Sums of squares for a spin-½ chain with XYY, ZXZ and Z terms

Each site n ∈ ℤ has a spin ½, with Pauli matrices Xₙ, Yₙ, Zₙ, and

H = Σₙ [XₙYₙ₊₁Yₙ₊₂ + 0.75 ZₙXₙ₊₁Zₙ₊₂ − 0.75 Zₙ].

Bound the ground-state energy per site, e, by writing H as a constant plus squares.

Bounds are rounded outwards (lower ones down, upper ones up). Gaps come from the printed numbers.

Term by term, e ≥ −2.5. Anticommuting terms do better, with a term shared among its translates where that helps: (0.5X₁Y₂Y₃ + 0.75Z₁X₂Z₃ + 0.5X₂Y₃Y₄ − 0.75Z₂)² = 1.625, so e ≥ −√1.625 ≥ −1.275.

A square A†A has a nonnegative mean, and a Pauli string's lies in [−1, 1]. Write ≃ for equality once summed over translates.
A = 5 − 3Z₂ + 2X₁Y₂Y₃ + 3Z₁X₂Z₃ + 2X₂Y₃Y₄ has A†A = 51 − 30Z₂ + 20X₁Y₂Y₃ + 30Z₁X₂Z₃ + 20X₂Y₃Y₄ ≃ 51 − 30Z₁ + 40X₁Y₂Y₃ + 30Z₁X₂Z₃.
The summand of H is then ≃ 0.025 A†A − 1.275, so e ≥ −1.275. That does no better than the anticommuting sets.

Matrix-product states of bond dimension χ give e ≤ −1.165 (χ = 2), −1.1861 (χ = 4) and −1.1877 (χ = 8 to 32). The best product state found has −0.9401, which puts the correlation energy at about 0.2476. Gaps to −1.1877 below are fractions of that.

A semidefinite program finds the best squares built from all strings, of limited length, in a window of sites, with leftover terms of H bounded by their size:

most factors | most sites spanned | window | strings | e ≥ | gap | time
1 | 1 | 4 | 13 | −2.5 | 530% | 0.01 s
1 | 1 | 12 | 37 | −2.5 | 530% | 0.03 s
2 | 2 | 4 | 40 | −1.394 | 83% | 0.03 s
2 | 2 | 10 | 112 | −1.344 | 63% | 0.4 s
2 | 3 | 6 | 100 | −1.224 | 15% | 0.3 s
3 | 3 | 4 | 112 | −1.238 | 20% | 0.2 s
3 | 3 | 6 | 208 | −1.1929 | 2.1% | 3 s
2 | 3 | 10 | 184 | −1.218 | 12% | 2 s

So −1.1929 ≤ e ≤ −1.1877. The lower bound comes from the row (3, 3, 6), by a separate certificate that is not printed. The row (2, 3, 6) falls from −1.224 to −1.247 when the squares may not use XₙYₙ₊₁ anywhere, −1.243 without Yₙ, −1.242 without ZₙXₙ₊₂, −1.240 without XₙZₙ₊₁, −1.231 without YₙYₙ₊₁, −1.230 without XₙXₙ₊₁, −1.229 without Xₙ and −1.229 without ZₙYₙ₊₁. Other strings, which it uses no more than these, were not tested.

uncertified mean | best row's optimum | trial state
XₙYₙ₊₁Yₙ₊₂ | −0.253 | −0.239
ZₙXₙ₊₁Zₙ₊₂ | −0.637 | −0.625
Zₙ | 0.616 | 0.640